Antiferromagnetic spin-1 bosons on the chain at filling 1

Each site of the infinite chain holds any number of spin-1 bosons, with Cartesian components a, b, c, total number n and total spin S. A site has 2 neighbours.
H = −Σ_⟨ij⟩ K_ij + Σ u_i, with K_ij = a_i†a_j + b_i†b_j + c_i†c_j + h.c. and u = (3/2)n(n − 1) + 0.3(S² − 2n).
Bound e, the lowest energy per site at mean density ⟨n⟩ = 1.

Bounds and percentage ranges are rounded outwards (lower ends down, upper ends up). Gaps and other percentages come from the printed numbers.

Anderson's bound writes H as a sum of overlapping cluster Hamiltonians h, each at least its lowest level. Single bonds need no chemical potential here. Each h conserves N = Σ n, so small N can be diagonalized (levels at or near the minimum are rounded down, to certified floors). For the tail of large N, h is bounded by a sum of one-site floors, since ±K_ij ≤ n_i + n_j, and S² ≥ 0 gives u ≥ −2.1n + (3/2)n².
A bond has h = −K₁₂ + ½(u₁ + u₂). For N = 0…4 the lowest levels are 0, −1, −1.6001, −1.328, −0.609. For whole n the floor is 0.75n² − 2.05n ≥ 2n − 5.4 on each end, so h ≥ 2N − 10.8, which is at least −0.8 from N = 5 on. So e ≥ −1.6001 ≥ −1.601.

Trial states bound e from above. The best Gutzwiller product of one-site states that was found has probabilities P(0), P(1), … ≈ 0.234, 0.552, 0.195, 0.018, 0.001, <0.001, … with a condensate amplitude of 0.92. From its unrounded amplitudes, on-site energy 0.686 and hopping −1.707 give e ≤ −1.021. Products of clusters of 2 sites, holding 1/2 of the bonds, give −1.069. Matrix-product states of bond dimension 2, 4 and 8 give −1.120, −1.150 and −1.173.

In the table, a cluster's bonds first have equal weights within a class, each with its share of its ends. Then each u, n and bond gets its own weight. The chemical potential is optimized for every entry. Sectors up to the listed N are certified one by one, on symmetric states, which hold the lowest level by Perron–Frobenius. A star is all the bonds at one site. Gaps from the reweighted bounds to −1.173 are relative to T = 1.75, the size of the hopping energy in the matrix-product state.
clusters | sites | N ≤ | states in the largest sector | e ≥ (equal) | e ≥ (reweighted) | gap | seconds
bonds | 2 | 11 | 2184 | −1.601 | −1.601 | 24% | 0.3
stars | 3 | 8 | 6582 | −1.349 | −1.344 | 9.8% | 2
4 consecutive sites | 4 | 10 | 176484 | −1.318 | −1.298 | 7.1% | 72

Once averaged over the lattice's symmetries, a state has the same ⟨n⟩, ⟨u⟩ and ⟨K⟩ throughout each class, and reweighting exploits that. The optimum of the equally weighted 4 consecutive sites has these uncertified averages:
part | averages | its best share of the class's u or K
α: 2 sites of degree 1 | ⟨n⟩ = 1.00, ⟨u⟩ = 0.439 | 0.16
β: 2 sites of degree 2 | ⟨n⟩ = 1.00, ⟨u⟩ = 0.528 | 0.84
2 bonds α–β | ⟨K⟩ = 1.87 | 0.50
1 bond β–β | ⟨K⟩ = 1.71 | 0.50
After reweighting, ⟨u⟩ = 0.523 on sites and ⟨K⟩ = 1.82 on bonds. Leaving the weights of n, of u or of the bonds unoptimized gives −1.298, −1.311 or −1.313. With all weights free, also making equivalent sites agree on every P(n) up to n = 4 adds nothing visible. At the reweighted optimum (−1.298) the 4-site cluster has N = 4, and P(n) ≈ 0.215, 0.581, 0.194, 0.010, <0.001, … on a site of degree 2, against 0.218, 0.577, 0.193, 0.012, <0.001, … in the matrix-product state. Thus −1.298 ≤ e ≤ −1.173, and the Gutzwiller bound is too high by 8.6% to 16% of T.

With the hopping scaled by s, using reweighted stars:
s | e ≥ | Gutzwiller e ≤
1/4 | −0.134 | −0.007
1/2 | −0.474 | −0.245
3/4 | −0.893 | −0.609
5/4 | −1.811 | −1.458
3/2 | −2.287 | −1.911
2 | −3.255 | −2.842
As e is concave in s, the true hopping energy at s = 1 is at least (−3.255 + 1.173)/1 = −2.082 and at most (−1.173 + 0.474)/0.5 = −1.398.